Replacing the long-range repulsion in a C₈H₈ anion with one square by a short-range lower bound

The neutral parent is C₈H₈, with the SMILES [CH2]C=CC1=CC([CH2])=C1. Its eight carbons, numbered in that order, have one π orbital each, and the eight bonds are 1–2–…–7, 4–8 and 6–8. The Hamiltonian is H = −t Σ hᵢⱼ + U Σ nᵢ↑nᵢ↓ + Σ Vᵢⱼ(nᵢ − 1)(nⱼ − 1), where hᵢⱼ = Σσ (c†ᵢσ cⱼσ + h.c.) hops along a bond. Here t = 2.4 eV and U = 11.26 eV. The geometry is idealized as flat, with bonds of 1.4 Å, regular rings, radial bonds from the rings and 120° angles in the chains; 1–2–3–4 and 2–3–4–8 are trans. The last sum has each pair of atoms once. At r Å apart, Vᵢⱼ is Ohno's form U/√(1 + (Ur/14.4)²) rounded to 0.01 eV, which at the shortest distances gives 7.59 eV at 1.40 Å, 6.11 eV at 1.98 Å and 5.25 eV at 2.425 Å.

E₀ is the lowest energy of this finite Pariser–Parr–Pople model with nine π electrons. How much of the repulsion can a short-range model keep, while staying below it as an operator?

Bounds are rounded outwards (lower ones down, upper ones up), and the uniform repulsion W is rounded down. Errors come from the printed numbers.

Up to one-body terms the repulsion is ½Σᵢⱼ Vᵢⱼnᵢnⱼ, with Vᵢᵢ = U. Its rows are:
atom 1: 11.26, 7.59, 5.25, 3.67, 3.08, 2.50, 2.03, 2.79
atom 2: 7.59, 11.26, 7.59, 5.25, 4.30, 3.24, 2.50, 3.60
atom 3: 5.25, 7.59, 11.26, 7.59, 4.99, 3.98, 2.91, 4.99
atom 4: 3.67, 5.25, 7.59, 11.26, 7.59, 6.11, 3.98, 7.59
atom 5: 3.08, 4.30, 4.99, 7.59, 11.26, 7.59, 4.99, 6.11
atom 6: 2.50, 3.24, 3.98, 6.11, 7.59, 11.26, 7.59, 7.59
atom 7: 2.03, 2.50, 2.91, 3.98, 4.99, 7.59, 11.26, 4.99
atom 8: 2.79, 3.60, 4.99, 7.59, 6.11, 7.59, 4.99, 11.26

Put xᵢ = nᵢ − ρᵢ, with ρ = (1.28, 0.97, 1.29, 0.97, 1.11, 0.97, 1.3, 1.11) rounded from the density of H's numerical ground state, so that Σxᵢ = 0; all eigenvalues below are on such neutral vectors. If V − W is positive semidefinite on them, dropping ½x·(V − W)x can only lower the energy. This is Onsager's argument, and it leaves the repulsion W and a one-body potential. The simpler model's ground state, tried in the full H, also gives an upper bound. A uniform on-site W can be as large as V's least eigenvalue, 1.883 eV, whose charge pattern is (0.01, −0.17, 0.31, −0.58, 0.41, −0.47, 0.11, 0.38). With W = 1.88 eV, the dropped term's mean in H's numerical ground state is spread over V's eigenvectors as follows.

eigenvalue v | ⟨x²⟩ along it | ½(v − 1.88)⟨x²⟩
1.883 | 0.6516 | 0.001
2.495 | 0.6540 | 0.201
3.203 | 0.5676 | 0.375
5.156 | 0.3497 | 0.573
5.278 | 0.3488 | 0.593
9.006 | 0.2145 | 0.764
16.305 | 0.0973 | 0.702

A small semidefinite program then chooses, for each of three ranges, a W that is positive semidefinite on neutral vectors and makes that mean nearly least, and V − W ⪰ 0 is checked exactly after rounding. The table has each entry where some W isn't 0.

atom or pair | V | W on-site | W up to one bond | W up to two bonds
1 | 11.26 | 5.16 | 7.52 | 9.34
2 | 11.26 | 1.01 | 4.65 | 8.18
3 | 11.26 | 3.49 | 3.38 | 6.78
4 | 11.26 | 0.28 | 4.42 | 4.78
5 | 11.26 | 3.65 | 4.90 | 5.12
6 | 11.26 | 0.33 | 2.49 | 7.58
7 | 11.26 | 5.74 | 6.32 | 9.06
8 | 11.26 | 3.83 | 4.50 | 6.93
1–2 | 7.59 | 0 | 2.69 | 5.32
2–3 | 7.59 | 0 | 0.73 | 3.99
3–4 | 7.59 | 0 | 1.19 | 2.12
4–5 | 7.59 | 0 | 1.47 | 1.36
4–8 | 7.59 | 0 | 1.48 | 2.23
5–6 | 7.59 | 0 | 0.51 | 2.96
6–7 | 7.59 | 0 | 1.18 | 4.83
6–8 | 7.59 | 0 | 0.47 | 3.61
1–3 | 5.25 | 0 | 0 | 2.66
2–4 | 5.25 | 0 | 0 | 0.61
3–5 | 4.99 | 0 | 0 | −0.26
3–8 | 4.99 | 0 | 0 | 0.65
4–6 | 6.11 | 0 | 0 | 1.11
5–7 | 4.99 | 0 | 0 | 1.54
5–8 | 6.11 | 0 | 0 | 1.08
7–8 | 4.99 | 0 | 0 | 1.93

Each interacting model's energy is certified by Cholesky factorization in every spin sector, in about 5.4 s. The best determinant found gives −5.681 eV, which is 0.891 eV above the last row's upper bound. Errors are measured from that bound, as shares of this correlation energy.

W | largest eigenvalue of V − W | dropped term's mean in H's state | Σ⟨nᵢ↑nᵢ↓⟩ in the simpler model | E₀ ≥ | E₀ ≤ | lower bound's error
none (Hartree) | 16.31 | 5.919 | 2.58 | −13.950 | −3.360 | 828%
uniform on-site | 14.43 | 3.209 | 2.31 | −10.205 | −5.207 | 408%
on-site | 13.48 | 2.120 | 2.14 | −8.939 | −6.227 | 266%
up to one bond | 9.53 | 0.992 | 2.10 | −7.647 | −6.463 | 121%
up to two bonds | 1.48 | 0.231 | 2.09 | −6.810 | −6.564 | 27%
all of V | 0.00 | 0.000 | 2.08 | −6.573 | −6.572 | –

Cutting V off in the fluctuations x, while keeping the one-body potential, isn't safe. Taking U alone or U and the bonds' Vᵢⱼ as W leaves least eigenvalues of −9.38 and −9.61 eV in V − W, and gives energies of about 1.352 and −9.569 eV, the first of which is above E₀.